Two-sided bounds on the ionization energies of sulfuric acid

Sulfuric acid, H₂O₄S, has the SMILES OS(=O)(=O)O, whose order numbers its heavy atoms. The conformer taken has these (x, y, z) in Å and their images under (x, y) → (−x, −y): O1 (1.10, −0.57, −0.56), S2 (0, 0, 0.45), O3 (0.62, 1.10, 1.12), H on O1 (0.87, −1.50, −0.78). Ĥ is the Coulomb Hamiltonian of 8 electrons (42 more are frozen) in 8 orbitals: 12a² 11b² 13a² 12b² of Hartree–Fock (RHF) in cc-pVDZ, and the span of their 4 most occupied MP2 natural virtuals. Its rounded integrals define a finite-basis problem, not the continuum one. Energies are in eV, with totals counted from E(RHF) = −698.059 Eh. The Fock levels are 12a −15.14, 11b −14.25, 13a −14.18, 12b −13.66, 13b 14.49, 14a 17.34, 14b 21.91 and 15a 28.72. Percentages are uncertified weights of vectors in excitations i → a of the RHF determinant (only the largest are listed).

ψ is the lowest of 900 ¹A states (in C₂). Bound the vertical ionization energies I₁ ≤ I₂ ≤ …, counted within each symmetry, to ²B and ²A states of H₂O₄S⁺ in the same orbitals, with trial spaces of up to n + 1 holes and n particles (1h, 2h1p, …) and sharp floors under higher levels. Bounds are rounded outwards. Widths are taken from the printed bounds; other table entries, intermediate steps and diagnostics use unrounded values.

As exceptions, the intervals for I + ε and comparisons between bounds come from the printed numbers. In the tables, the Ritz value θ₁ is an upper bound, and so is rounded up.

A converged Temple bound fixes ψ's energy at −2.0098. Counted from there, Ritz values θ_j are upper bounds on I_j. Let W be the Gram matrix of their residuals, with W₁₁ = σ₁². Let β_m be level m + 1, rounded down after an untimed diagonalization and proved by a Cholesky factorization, so that I_(m+1) ≥ β_m. If θ_m < β_m, the eigenvalues of the m×m matrix θ_j δ_jk − W_jk/√((β_m − θ_j)(β_m − θ_k)) are lower bounds on I₁ to I_m (Lehmann; Temple for m = 1).

²B has 1176 states, beginning with 92% 12b hole, 93% 11b hole, 58% 11b 12b → 13b and 39% 13a² → 13b, and β₁ = 13.63, β₂ = 29.38 and β₃ = 29.76. The bare 12b hole has θ = 13.657 + 2.010, and 36% of its variance is from 2h1p terms; its largest part is 8.8% 11b 13a 12b → 13b 15a. At 4h3p, θ₁ = 12.917, θ₂ = 13.665, W₁₁ = 1.942, W₂₂ = 2.713 and |W₁₂| = 0.07347. Temple gives I₁ ≥ 12.917 − 1.942/(13.63 − 12.917) ≈ 10.19. For m = 2 the diagonal is 12.917 − 1.942/16.463 = 12.80 and 13.665 − 2.713/15.715 = 13.49, and the coupling 0.07347/√(16.463×15.715) = 0.00457, so I₁ ≥ 12.79 and I₂ ≥ 13.49.
space | size | ms | θ₁ | σ₁ | I₁ ≥ (m = 1) | I₁ ≥ (m = 2) | I₁ ≥ (m = 3) | I₂ without β₁
1h | 2 | 2 | 15.67 | 11.5 | – | 6.00 | – | [6.34, 16.27]
2h1p | 34 | 2 | 14.13 | 8.36 | – | 9.28 | – | [9.55, 15.10]
3h2p | 206 | 4 | 13.01 | 3.06 | −2.06 | 12.43 | – | [13.15, 13.74]
4h3p | 588 | 20 | 12.92 | 1.39 | 10.19 | 12.79 | 12.80 | [13.49, 13.67]
5h4p | 970 | 91 | 12.900 | 0.429 | 12.647 | 12.888 | 12.888 | [13.627, 13.640]
6h5p | 1142 | 150 | 12.8981 | 0.104 | 12.8833 | 12.8973 | 12.8973 | [13.6367, 13.6379]
At 3h2p, m = 2 is 26 times as tight as Temple.

²A has 1176 states, beginning with 91% 13a hole, 92% 12a hole, 61% 13a 12b → 13b and 45% 12a 12b → 13b, and β₁ = 14.44, β₂ = 29.76 and β₃ = 30.84. The bare 13a hole has θ = 14.179 + 2.010, and 37% of its variance is from 2h1p terms; its largest part is 9.2% 12a 13a 12b → 14a 14b. At 3h2p, Temple gives I₁ ≥ 13.439 − 3.213²/(14.44 − 13.439) ≈ 3.1.
space | size | ms | θ₁ | σ₁ | I₁ ≥ (m = 1) | I₁ ≥ (m = 2) | I₁ ≥ (m = 3) | I₂ without β₁
1h | 2 | 2 | 16.19 | 11.6 | – | 6.10 | – | [6.94, 17.15]
2h1p | 34 | 2 | 14.53 | 8.23 | – | 9.93 | – | [10.13, 15.90]
3h2p | 206 | 4 | 13.44 | 3.21 | 3.13 | 12.80 | −10.11 | [13.94, 14.56]
4h3p | 588 | 20 | 13.34 | 1.37 | 11.64 | 13.22 | 13.22 | [14.31, 14.48]
5h4p | 970 | 88 | 13.319 | 0.478 | 13.114 | 13.304 | 13.305 | [14.437, 14.449]
6h5p | 1142 | 140 | 13.3171 | 0.0991 | 13.3083 | 13.3164 | 13.3164 | [14.4461, 14.4472]
At 3h2p, m = 2 is 16 times as tight as Temple. At 3h2p, m = 3 is 2.3 times looser than Temple.

The best bounds, including those from β, compare with Koopmans' theorem (ε is the Fock level, as rounded) as follows, for the distinct tabulated levels enclosed to within 2 eV:
state | largest part | I | width/I | Koopmans' −ε | I + ε
1 ²B | 92% 12b hole | [12.8973, 12.8981] | 0.0062% | 13.66 | [−0.7627, −0.7619]
1 ²A | 91% 13a hole | [13.3164, 13.3171] | 0.0053% | 14.18 | [−0.8636, −0.8629]
2 ²B | 93% 11b hole | [13.6367, 13.6379] | 0.0088% | 14.25 | [−0.6133, −0.6121]
2 ²A | 92% 12a hole | [14.4461, 14.4472] | 0.0076% | 15.14 | [−0.6939, −0.6928]